Enclosing the natural occupation numbers of aminoacetonitrile

Aminoacetonitrile, C₂H₄N₂, has the SMILES NCC#N, whose order numbers its heavy atoms. The conformer taken has these (x, y, z) in Å and their images under x → −x: N1 (0, −0.54, 1.09), C2 (0, 0.55, 0.12), C3 (0, 0.13, −1.30), N4 (0, −0.26, −2.40), H on N1 (0.82, −1.13, 0.95), H on C2 (−0.88, 1.18, 0.29). Ĥ is the Coulomb Hamiltonian of 8 electrons (22 more are frozen) in 7 orbitals: 10a′² 11a′² 3a″² 12a′² of Hartree–Fock (RHF) in cc-pVDZ, and the span of their 3 most occupied MP2 natural virtuals. Its rounded integrals define a finite-basis problem, not the continuum one. Energies are in mEh, with totals counted from E(RHF) = −186.961 Eh. The Fock levels are 10a′ −561 (86% on N4), 11a′ −471 (41% on N4), 3a″ −457 (51% on N4), 12a′ −431 (73% on N1), 13a′ 343 (51% on C3), 4a″ 354 (52% on C3) and 14a′ 1018. Percentages are uncertified weights of orbitals on atoms and, below, of vectors in excitations i → a of the RHF determinant (only the largest are listed).

ψ is the lowest of 260 ¹A′ states (in Cs), and n₁ ≥ … ≥ n₇ are the eigenvalues of its spin-summed one-electron density matrix. Given sharp floors L under its energy and β under the next level, bound them from the energies E and occupations of trial states φ: configuration interaction truncated by excitation rank. Bounds are rounded outwards. Widths are taken from the printed bounds; other table entries, intermediate steps and diagnostics use unrounded values.

As an exception, sums of occupations come from their rounded bounds. The margin (±) from Weyl's inequality is rounded up.

The second ¹A′ level (48% 3a″ → 4a″), rounded down, is β = 341. A verified Cholesky factorization of Ĥ − β plus a rank-one term proves that only ψ lies below it (this step needs the whole matrix, and is not timed below). A converged Temple bound gives L ≈ −94.630. By Eckart, the angle between φ and ψ has sin²θ ≤ (E − L)/(β − L). Half of any orbital's occupation is a probability, sin²α, and no measurement separates two states by more than their angle, so α moves by at most θ. By min–max this holds for each n_k.

CISD lies 5.1072 above L, so θ ≤ arcsin √(5.1072/435.630) ≈ 0.1085. Its n₅ = 0.0448 has α = 0.1502, so ψ's lies between 2 sin²(0.1502 − θ) and 2 sin²(0.1502 + θ), in [0.003, 0.131]. Its n₄ = 1.9575 has α = 1.4245, so ψ's lies between 2 sin²(1.4245 − θ) and 2 sin²(1.4245 + θ), in [1.872, 1.998]. Weyl's inequality with the trace distance gives only n₅ = 0.0448 ± 0.217, which does not even prove it positive. The last column divides by the uncertified true n₅ = 0.0526.
φ | dimension | ms to find φ | E − L | θ ≤ | true θ (uncertified) | n₄ of φ | of ψ | n₅ of φ | of ψ | width/n₅
RHF | 1 | <0.1 | 94.6 | 0.485 | 0.24 | 2 | [1.565, 2] | 0 | [0, 0.435] | 8.3
CISD | 51 | 0.5 | 5.11 | 0.109 | 0.044 | 1.9575 | [1.872, 1.998] | 0.0448 | [0.003, 0.131] | 2.4
CISDT | 134 | 2 | 4.85 | 0.106 | 0.043 | 1.9572 | [1.875, 1.997] | 0.0453 | [0.004, 0.130] | 2.4
CISDTQ | 222 | 3 | 0.0658 | 0.0123 | 0.0040 | 1.9502 | [1.942, 1.958] | 0.0524 | [0.044, 0.061] | 0.32
CISDTQ5 | 253 | 5 | 0.0498 | 0.0107 | 0.0034 | 1.9501 | [1.943, 1.957] | 0.0525 | [0.045, 0.060] | 0.29

With CISDTQ5's θ ≤ 0.0107:
occupation | φ's natural orbital | in φ | α | in ψ
n₁ | 77% 12a′ | 1.9999 | 1.5644 | [1.99941, 2]
n₂ | 96% 10a′ | 1.9811 | 1.4733 | [1.9766, 1.9850]
n₃ | 100% 3a″ | 1.9545 | 1.4195 | [1.947, 1.961]
n₄ | 76% 11a′ | 1.9501 | 1.4122 | [1.943, 1.957]
n₅ | 100% 13a′ | 0.0525 | 0.1627 | [0.045, 0.060]
n₆ | 100% 4a″ | 0.0482 | 0.1558 | [0.041, 0.055]
n₇ | 100% 14a′ | 0.0137 | 0.0829 | [0.0104, 0.0175]

The weak occupations, from n₅ on, add up to [0.096, 0.133], while 8 less the others gives [0.097, 0.134]. Between 0.02 and 1.98, a common rule for choosing active orbitals, lie n₃ to n₆, and n₂ remains undecided. Lowering L by 0.1 would widen n₅ to [0.041, 0.066], by 1 to [0.025, 0.089] and by 10 to [0.0002, 0.1902].

Varying C3–N4 (moving its two sides rigidly), with new orbitals, CISDTQ5 gives:
C3–N4 | E − L | β − L | θ ≤ | n₄ of φ | of ψ | n₅ of φ | of ψ
1.00 Å | 0.00782 | 585 | 0.00366 | 1.9746 (11a′) | [1.9729, 1.9763] | 0.0282 (13a′) | [0.0264, 0.0300]
1.17 Å | 0.0498 | 436 | 0.0107 | 1.9501 (11a′) | [1.943, 1.957] | 0.0525 (13a′) | [0.045, 0.060]
1.30 Å | 0.139 | 347 | 0.0201 | 1.9274 (12a′) | [1.911, 1.942] | 0.0749 (13a′) | [0.060, 0.091]
1.40 Å | 0.286 | 296 | 0.0311 | 1.9070 (12a′) | [1.879, 1.932] | 0.0952 (13a′) | [0.070, 0.124]